The scattering length of the tail 1/r⁵ outside a hard core in the s wave, bounded by its Born series

In the continuum in three dimensions, H = −∇² + g v(r) (ħ = 1, mass ½), with v(r) = 1/r⁵ outside a hard core at r = 1, where the wavefunction vanishes. At zero energy and ℓ = 0 the radial function R approaches 1 − a/r. How tightly do N Born terms confine a at g = 500 and g = −17.4, and what changes with v divided by r²?

Bounds are rounded outwards (lower ones down, upper ones up), as is the limit on the eigenvalues x, but coefficients in formulas go to the nearest. Percentages, except shares of μ, come from the printed numbers.

Expand r R = Σ(−g)ⁿfₙ from the free solution f₀ = r − 1. Later orders are bounded and solve −fₙ₊₁″ = v fₙ with fₙ₊₁(1) = 0. Then a = 1 + m₀g − m₁g² + m₂g³ − …, with mₙ = fₙ₊₁(∞).

v f₀ = 1/r⁴ − 1/r⁵
f₁ = 1/12 − 1/(6r²) + 1/(12r³)
m₀ = 1/12 ≈ 0.08333333
v f₁ = 1/(12r⁵) − 1/(6r⁷) + 1/(12r⁸)
f₂ = 17/5040 − 1/(144r³) + 1/(180r⁵) − 1/(504r⁶)
m₁ = 17/5040 ≈ 0.003373016
v f₂ = 17/(5040r⁵) − 1/(144r⁸) + 1/(180r¹⁰) − 1/(504r¹¹)
f₃ = 31/181440 − 17/(60480r³) + 1/(6048r⁶) − 1/(12960r⁸) + 1/(45360r⁹)
m₂ = 31/181440 ≈ 0.0001708554
m₃ = 19483/2179457280, m₄ = 1399/2971987200, m₅ ≈ 2.482221×10⁻⁸, m₆ ≈ 1.309323×10⁻⁹

These are moments of a positive measure μ on the eigenvalues x of the Birman–Schwinger kernel K = √v (−∇²)⁻¹ √v, and a − 1 = ∫ g dμ/(1 + gx). Here Tr K = 1/12 ≈ 0.083333 and Tr K² = 1/336 ≈ 0.0029762, which exceeds each x², so 0 < x < 1/18.3. For g > −18.3, Jensen's inequality for dμ shows that 1 + (g/12)/(1 + 17g/420) is below a for repulsion and above it for attraction. For x dμ it gives a ≤ 1 + g/12 − (17g²/5040)/(1 + 31g/612). For (1 − 18.3x)dμ, whose mean is (m₁ − 18.3m₂)/(m₀ − 18.3m₁) = 149/13068, it gives a ≥ 1 + 0.0273043g/(1 + 149g/13068) + 0.0560290g/(1 + 10g/183). With m₀m₂ − m₁² = 109/38102400, m₀m₃ − m₁m₂ = 11027/65383718400 and m₁m₃ − m₂² ≈ 9.6111×10⁻¹⁰, the two-point Gauss rule sharpens the first formula to 1 + (g/12 + 0.00153982g²)/(1 + 11027g/187044 + 3959g²/11783772). Decimals are shown rounded, while these formulas, the Born sums and the bounds use unrounded ones. The tables use such rules for N moments, fixing nodes at the ends of the range as needed (Radau, Lobatto), and gaps are relative to a − 1 as found by direct integration.

At g = 500 the series diverges, its radius being below m₀/m₁ ≈ 24.71:
N | Born sum | lower | upper | gap
1 | 42.67 | 2.47 | 42.7 | 841%
2 | −800.6 | 2.96 | 12.90 | 208%
3 | 20560 | 4.02 | 10.64 | 138%
4 | −538200 | 4.72 | 9.12 | 92%
5 | 1.417×10⁷ | 4.83 | 6.57 | 36%
6 | −3.737×10⁸ | 5.56 | 6.49 | 19%
7 | 9.855×10⁹ | 5.58 | 5.886 | 6.4%
Direct integration (uncertified) gives 5.786, so the upper bound has 76% of the slack at N = 4.

At g = −17.4 the sector has no bound state, since 17.4 < 18.3:
N | Born sum | lower | upper | gap
1 | −0.4500 | −28.5 | −0.4 | 211%
2 | −1.471 | −21.3 | −3.9 | 131%
3 | −2.371 | −19.5 | −9.0 | 79%
4 | −3.191 | −18.3 | −11.95 | 48%
5 | −3.941 | −15.4 | −12.305 | 23%
6 | −4.630 | −12.75 | −12.3303 | 3.1%
7 | −5.263 | −12.350 | −12.331365 | 0.14%
Direct integration (uncertified) gives −12.331402, so the four-term sum misses by 69% and the Gauss rule by 2.9%.

With v divided by r²:
v f₀ = 1/r⁶ − 1/r⁷
f₁ = 1/60 − 1/(20r⁴) + 1/(30r⁵)
m₀ = 1/60 ≈ 0.01666667
v f₁ = 1/(60r⁷) − 1/(20r¹¹) + 1/(30r¹²)
f₂ = 1/3300 − 1/(1800r⁵) + 1/(1800r⁹) − 1/(3300r¹⁰)
m₁ = 1/3300 ≈ 0.0003030303
v f₂ = 1/(3300r⁷) − 1/(1800r¹²) + 1/(1800r¹⁶) − 1/(3300r¹⁷)
f₃ = 107/16632000 − 1/(99000r⁵) + 1/(198000r¹⁰) − 1/(378000r¹⁴) + 1/(792000r¹⁵)
m₂ = 107/16632000 ≈ 6.433381×10⁻⁶
m₃ ≈ 1.397069×10⁻⁷
Now Tr K = 1/30 ≈ 0.033333 and Tr K² = 1/1980 ≈ 0.00050505, so 0 < x < 1/44. For g > −44, 1 + (21g/4640)/(1 + 83g/13860) + (169g/13920)/(1 + g/44) ≤ a ≤ 1 + g/60 − (g²/3300)/(1 + 107g/5040). At g = 500 that is 2.05 ≤ a ≤ 2.82, around the integrated 2.308, a gap of 59% instead of 138%. The Gauss rule 1 + (g/60 + 1363g²/12715560)/(1 + 2371g/96330 + 0.0000615118g²) gives a ≥ 2.224. Numerically, the largest x is 1/45.80 instead of 1/18.96, and its share of μ 80% instead of 73%.